Deep tunnelling of CD₃ in 2-methyl-1,3,4-oxadiazole

The CD₃ group of 2-methyl-1,3,4-oxadiazole (SMILES Cc1nnco1) turns about its C–C bond. In cm⁻¹, on 2π-periodic functions,

H = −2.96 d²/dφ² + V, V = 340(1 − cos 3φ)/2 − 7(1 − cos 6φ)/2.

V was fitted to MP2/def2-TZVP energies along a relaxed scan, and F = 2.96 comes from the reduced moment of inertia; the rounded numbers define H.

The ground state, of energy E₀, has period 2π/3. The lowest level whose state gains a phase exp(2πi/3) over that angle lies higher by δ. Bound δ without subtracting two energies. All claims are about this model, not about experiment.

Bounds on E₀, δ and the integrals M and R are rounded outwards (lower ones down, upper ones up), but the tabulated q± and ψ± to the nearest. Ratios, percentages and bounds on δ come from the printed numbers.

Put θ = 3φ, let ψ be the ground state, and write M = ∫ψ² dθ and R = ∫ψ⁻² dθ over one period. Write the other state as fψ, with f(θ + 2π) = exp(2πi/3)f(θ). Then δ = min 26.64∫ψ²|f′|²/∫ψ²|f|². Over any period f changes by √3|f|, so by Cauchy–Schwarz 3|f|² ≤ R∫ψ²|f′|², and δ ≥ 79.92/(MR). Since 4·7 < 340, V rises all the way from θ = 0 to π, and ψ falls. Now try f = 1 + (exp(2πi/3) − 1)t, with t(θ) = R⁻¹∫₀^θ ψ⁻². It has |f|² = 1 − 3t(1 − t), and ψ²t ≤ θ/R up to π, so ∫ψ²|f|² ≥ M − 3π²/R and δ ≤ 79.92/(MR − 3π²).

A rough E₀ is enough. With c = cos θ, exp(1.6c) has local energy 94.8016 − 127.376c + 75.1984c² ≥ 40.8, which is Barta's lower bound. The state cos^6(θ/2) has ⟨c⟩ = 6/7 and energy 26.64·6²/44 + 340/14 − 7·13/(7·8) ≈ 21.80 + 24.29 − 1.63. So 40.8 ≤ E₀ ≤ 44.5.

Start at the barrier top with ψ = 1, ψ′ = 0, and follow ψ″ = qψ, q = (V − E₀)/26.64, into the well. By Sturm's comparison a larger q makes ψ larger. On 4 steps of 45°, use q₊ = (max V − 40.8)/26.64 or q₋ = (min V − 44.5)/26.64, with values of ψ± at each step's end:

θ | V | q₋ | q₊ | ψ₋ | ψ₊
180° to 135° | 340.0 to 286.7 | 9.092 | 11.23 | 5.39 | 6.99
135° to 90° | 286.7 to 163.0 | 4.448 | 9.231 | 33.7 | 79.4
90° to 45° | 163.0 to 46.3 | 0.06726 | 4.587 | 91.4 | 514
45° to 0° | 46.3 to 0.0 | −1.670 | 0.2062 | held | 1440

The first entries are cosh(3.015π/4) and cosh(3.351π/4). ψ₋ is held constant from the step on which it would turn down, since the true ψ keeps rising. Integrating exactly, M ≤ 2∫ψ₊² ≤ 1700000 and R ≤ 2∫ψ₋⁻² ≤ 0.666, which already proves δ ≥ 7.05×10⁻⁵ cm⁻¹. The table refines the steps, and its starred rows use 44.258 ≤ E₀ ≤ 44.26, from 9 plane waves and a Schur complement.

steps | M | R | δ | upper/lower | time
4 | [20100, 1700000] | [0.597, 0.666] | [7.05×10⁻⁵, 0.00668] | 95 | <1 ms
20 | [152000, 411000] | [0.5994, 0.6084] | [0.000319, 0.000878] | 2.8 | 2 ms
100 | [214000, 298000] | [0.6006, 0.6055] | [0.000442, 0.000622] | 1.41 | 8 ms
500 | [229000, 279000] | [0.6009, 0.6051] | [0.000473, 0.000581] | 1.23 | 30 ms
2500 | [232000, 276000] | [0.6010, 0.6050] | [0.000478, 0.000574] | 1.20 | 200 ms
2500* | [235000, 236700] | [0.604682, 0.604723] | [0.0005583, 0.0005626] | 1.0077 | 200 ms
20000* | [235740, 235960] | [0.6046989, 0.6047057] | [0.00056010, 0.00056076] | 1.0012 | 1.5 s

At 2500 steps the rough E₀ accounts for 96% of ln(upper/lower). In the end E₀ is known to 0.002 cm⁻¹ and δ to 6.6×10⁻⁷, or 0.12% of itself; subtraction would need both levels to 9 digits (uncertified, it gives 0.00056038). Half a tunnelling period of the CD₃ group in 2-methyl-1,3,4-oxadiazole is about 3.0×10⁻⁸ s. Mathieu's deep-well formula 159.84·√(2/π)·s^(3/4)·exp(−4√s), with s = 340/26.64 ≈ 12.7628 and the term −7(1 − cos 6φ)/2 ignored, gives 0.000536, or 0.957 times the lower bound.

Gaps and ratios use the printed bounds unless stated. Intermediate decimals and uncertified values are each rounded from full precision. The final bounds are the row with 20000 steps, and the worked staircase is the first row.